13 + 1 unequal charges on the sphere S² with the Gaussian core exp(−3r²)

14 classical particles lie on the unit sphere in ℝ³: 13 of kind A with charge q = 1 and 1 of kind B with charge q = 2. A pair at chord distance r has the energy qq′ times exp(−3r²). Enclose the lowest total energy E₀.

Bounds are rounded outwards (lower ones down, upper ones up). Unless stated otherwise, gaps come from the printed bounds.

With t = x·y = 1 − r²/2, two unit charges have f(t) = exp(6t − 6). The zonal polynomials of S² are P₁ = t, P₂ = (3t² − 1)/2, P₃ = (5t³ − 3t)/2, P₄ = (35t⁴ − 30t² + 3)/8, … By the addition theorem, Σ_ij z_i z_j P_k(t_ij) ≥ 0 for any weights z.

First take z = q. Then any h = Σ c_k P_k ≤ f with c₁, c₂, … ≥ 0 gives E₀ ≥ [225c₀ − 17h(1)]/2, as Σq = 15 and Σq² = 17. That is the Delsarte–Yudin problem for M = 225/17 ≈ 13.235 equal particles. If their low multipoles vanished, a particle's partners would have Σ t^j = M⟨t^j⟩ − 1, with the uniform average ⟨t^j⟩, that is −1, 3.4118, −1, 1.6471, −1, 0.8908, … The best h of degree m touches f at the nodes t of their Gauss or Radau rule, with weights w, and proves 8.5 Σ w f. The table uses the unrounded t and w.
m | t (w) | f(t) | lower bound
1 | −0.082 (12.24) | 0.001518 | 0.15
2 | −1 (2.99), 0.215 (9.25) | 6.144×10⁻⁶, 0.008986 | 0.70
3 | −0.631 (5.81), 0.414 (6.43) | 5.635×10⁻⁵, 0.02973 | 1.627
4 | −1 (1.19), −0.414 (5.73), 0.483 (5.31) | 6.144×10⁻⁶, 0.0002063, 0.04487 | 2.036
5 | −0.885 (2.09), −0.321 (5.13), 0.498 (5.01) | 1.223×10⁻⁵, 0.0003607, 0.04924 | 2.114

A single h touches f at the same t for all pairs, whatever their charges. Instead give pairs of the kinds a and b their own h_ab = c_ab + Σ G_k[a, b] P_k ≤ f. If the matrices G_k are positive semidefinite, each multipole term T_k = ½ Σ_ij q_i q_j G_k[a_i, a_j] P_k(t_ij) is nonnegative, and E is a constant plus Σ_pairs qq′(f − h_ab) + Σ T_k. A certificate of degree 4, checked in interval arithmetic, is
h_AA = 0.050616 + 0.1277 P₁ + 0.13313 P₂ + 0.08856 P₃ + 0.03252 P₄
h_AB = 0.040026 + 0.09529 P₁ + 0.09413 P₂ + 0.05565 P₃ + 0.01679 P₄
The lone B has no pair of its own, and G_k[B, B] = 0.07111, 0.06656, 0.03497, 0.00867. The G_k pass an exact positivity test, with determinants 5.6×10⁻⁷, 6.8×10⁻⁷, 2.1×10⁻⁸, 4.4×10⁻⁸. The constant is qq′c_ab for each pair, less ½q² Σ_k G_k[a, a] for each particle:
E₀ ≥ 78 × 0.050616 + 26 × 0.040026 − 6.5 × 0.38191 − 2 × 0.18131 = 2.143689.

Semidefinite programs give the best certificates. The middle columns are the dual optimum's nearest shell with at least 0.05 partners, as t (partners), and are uncertified.
degree | A around A | A around B | lower bound | seconds
1 | −0.069 (12) | −0.116 (13) | 0.16 | 0.04
2 | 0.233 (9.06) | 0.166 (9.87) | 0.72 | 0.06
4 | 0.518 (5.05) | 0.388 (6.19) | 2.144 | 0.1
5 | 0.543 (4.57) | 0.405 (6) | 2.2691 | 0.1
6 | 0.542 (4.58) | 0.41 (5.91) | 2.2701 | 0.2
10 | 0.546 (4.51) | 0.406 (5.95) | 2.2784 | 0.3
18 | 0.546 (4.5) | 0.407 (5.95) | 2.2790 | 0.5

The best of 800 numerical descents (point group C6v) has its nearest pairs in these ranges (up to four in a row).
pairs | t (partners) | energy of all such pairs
A around A | 0.61 to 0.58 (1.85), 0.51 to 0.47 (2.77), −0.17 to −0.19 (2.77), −0.26 (0.92) | 1.9780
A around B | 0.4 (6), −0.47 (6), −1 (1) | 0.3279
So 2.2790 ≤ E₀ ≤ 2.3059. Relative to the upper bound, the gap is 8.3% with a single h of degree 5, and with matrices 93% at degree 1, 69% at 2, 7.0% at 4, 1.6% at 5, 1.6% at 6, 1.2% at 10 and 1.2% at 18.

From unrounded values, the last gap comes from f − h on AA pairs (68%), T₃ (12%), T₂ (11%), T₄ (4%) and other terms, each no larger (5% in all). In the degree-18 certificate, the top eigenvectors of G₁, G₂, …, times the charges, weight a B 1.46, 1.37, 1.21, 0.94, 0.4, −4.53 times as much as an A, against the charge ratio 2.